Cutting a C₂₄H₁₆ hydrocarbon with five hexagons into fragments: lower bounds in the Hubbard model

The molecule is C₂₄H₁₆, with the SMILES C=Cc1cc2cccc3ccc4ccc(-c5ccccc5)c1c4c32. Its 24 carbons, numbered in that order, have one π orbital each, and the 28 bonds are 1–2–…–21, 22–23–24, 3–22, 5–24, 9–24, 12–23, 15–22 and 16–21. The Hamiltonian is H = −t Σ hᵢⱼ + U Σ nᵢ↑nᵢ↓, where hᵢⱼ = Σσ (c†ᵢσ cⱼσ + h.c.) hops along a bond. Here t = 1 and U = 2, so energies are in units of t.

We bound E₀, the lowest energy of this finite lattice model with 24 π electrons, using interacting pieces of at most six atoms.

Bounds are rounded outwards (lower ones down, upper ones up), unless marked “about”. Gaps and percentages come from the printed numbers.

From above, the best determinant found, which breaks spin symmetry with |n↑ − n↓| up to 0.33, gives −21.361 and a matrix-product state of bond dimension 300 gives E₀ ≤ −22.882, with a hopping energy of −31.7. For a lower bound, put xᵢ = nᵢ − 1 and qᵢ = xᵢ²/2. Since Σxᵢ = 0, the on-site terms equal 2Σqᵢ. If H is cut into pieces, E₀ is at least the sum of their lowest eigenvalues, each taken over all electron numbers N and spins S (Anderson's bound).

Start with the bonds. Each term is shared equally among those of the 28 pieces that contain it. Like pieces share a row.

piece | how many | N, S | energy ≥
−h₁₂ + 2q₁ + q₂ | 1 | 2, 0 | −1.3861
−h₂₃ + q₂ + (2/3)q₃ | 11 | 2, 0 | −1.6263
−h₃,₂₂ + (2/3)(q₃ + q₂₂) | 8 | 2, 0 | −1.6943
−h₆₇ + q₆ + q₇ | 8 | 2, 0 | −1.5616

So E₀ ≥ −1.3861 − 11×1.6263 − 8×1.6943 − 8×1.5616 = −45.3226. The pieces' ground states disagree: ⟨q₂⟩ is 0.162 in {1, 2} but 0.199 in {2, 3} (the symmetry-averaged trial state has 0.165). Moving a little of a term to the piece where it contributes the higher energy raises the sum.

The next table tunes the shares, then adds a free-electron piece that spans the whole graph (its minimum is −Σ|one-electron levels|), and then lets overlapping pieces trade terms Sᵢ·Sⱼ, xᵢxⱼ and longer hops that cancel in the sum. A piece that lies inside a larger one is dropped. A linking piece is a bond that those rings miss, with its neighbours if that makes at most six.

pieces | how many | atoms in each | equal | tuned | free piece | trades | gap/hopping energy | seconds
bonds | 28 | 2 | −45.33 | −45.28 | −30.37 | −30.37 | 24% | 4.7
stars (an atom and its neighbours) | 23 | 3–4 | −28.07 | −25.94 | −25.80 | −25.69 | 8.9% | 7.0
connected triples | 41 | 3 | −31.17 | −29.47 | −26.95 | −26.87 | 13% | 21
hexagons with linking pieces | 7 | 5–6 | −26.85 | −26.40 | −25.32 | −25.01 | 6.7% | 21
connected sets of four | 71 | 4 | −31.56 | −25.64 | −25.52 | −24.74 | 5.9% | 93
bonds with all their neighbours | 27 | 4–6 | −28.31 | −25.41 | −25.28 | −23.99 | 3.5% | 100

For the bonds with all their neighbours, the three steps remove 53%, 2% and 24% of the equal shares' gap. The connected sets of four end above the hexagons with linking pieces, although the latter have up to six atoms. Without the free piece, the tuned bonds do worse than simply dropping U, which gives about −33.36.

Here is a whole certificate on the hexagons with linking pieces, with the shares from the column “free piece” rounded. A piece's slack is its mean in the trial state less its bound.

piece | copies | N, S | energy ≥ | slack
−h₁₂ − 0.8h₂₃ − 0.4h₃₄ − 0.3h₃,₂₂ + 2(q₁ + q₂) + 1.9q₃ + 0.2q₄ + 0.3q₂₂ | 1 | 5, 1/2 | −2.134 | 0.137
−0.3(h₃₄ + h₅,₂₄ + h₂₂,₂₃ + h₂₃,₂₄) − 0.2h₃,₂₂ − 0.4h₄₅ + 0.1q₃ + 1.8q₄ + 1.2q₅ + q₂₂ + 1.5(q₂₃ + q₂₄) | 1 | 6, 0 | −1.137 | 0.633
−0.5(h₅₆ + h₈₉) − (h₆₇ + h₇₈) − 0.1h₉,₂₄ + 0.8q₅ + 2(q₆ + q₇ + q₈) + 0.9q₉ − 0.1q₂₄ | 1 | 6, 0 | −2.584 | 0.203
−0.5h₉,₁₀ − 0.2h₉,₂₄ − 0.9h₁₀,₁₁ − 0.6h₁₁,₁₂ − 0.1h₁₂,₂₃ + 1.1q₉ + 2(q₁₀ + q₁₁) + 0.9q₁₂ + 0.1q₂₃ + 0.6q₂₄ | 1 | 6, 0 | −1.783 | 0.368
−0.6h₁₂,₁₃ − 0.2h₁₂,₂₃ − 0.8h₁₃,₁₄ − 0.4h₁₄,₁₅ − 0.1h₁₅,₂₂ + 1.1q₁₂ + 2q₁₃ + 2.1q₁₄ + 0.2q₁₅ + 0.1q₂₂ + 0.4q₂₃ | 1 | 6, 0 | −1.640 | 0.226
−0.3h₁₄,₁₅ − 0.7h₁₅,₁₆ − 0.4(h₁₅,₂₂ + h₁₆,₁₇ + h₁₆,₂₁) − 0.1q₁₄ + 1.8q₁₅ + 1.9q₁₆ + 0.6q₂₂ | 1 | tie, 5 to 7 electrons | −1.688 | 0.261
−0.4(h₁₆,₁₇ + h₁₆,₂₁) − 0.9(h₁₇,₁₈ + h₂₀,₂₁) − (h₁₈,₁₉ + h₁₉,₂₀) + 0.1q₁₆ + 2(q₁₇ + q₁₈ + q₁₉ + q₂₀ + q₂₁) | 1 | 6, 0 | −4.016 | 0.098
−0.2(h₂₃ + h₁₃,₁₄ + h₁₆,₁₇ + h₁₆,₂₁) − 0.3(h₃₄ + h₁₄,₁₅ + h₁₅,₁₆) − 0.5(h₃,₂₂ + h₅₆ + h₈₉ + h₉,₁₀ + h₁₅,₂₂) − 0.6h₄₅ − 0.7(h₅,₂₄ + h₉,₂₄ + h₁₂,₂₃ + h₂₂,₂₃ + h₂₃,₂₄) − 0.1(h₁₀,₁₁ + h₁₇,₁₈ + h₂₀,₂₁) − 0.4(h₁₁,₁₂ + h₁₂,₁₃) | 1 | free | −10.403 | 0.576

So E₀ ≥ −2.134 − 1.137 − 2.584 − 1.783 − 1.640 − 1.688 − 4.016 − 10.403 = −25.385. The slacks add up to 2.502, which is this certificate's gap up to rounding, and 25% of that lies in the piece on {3, 4, 5, 22, 23, 24}. The best entry in the table of all the cuts gives −23.99 ≤ E₀ ≤ −22.882.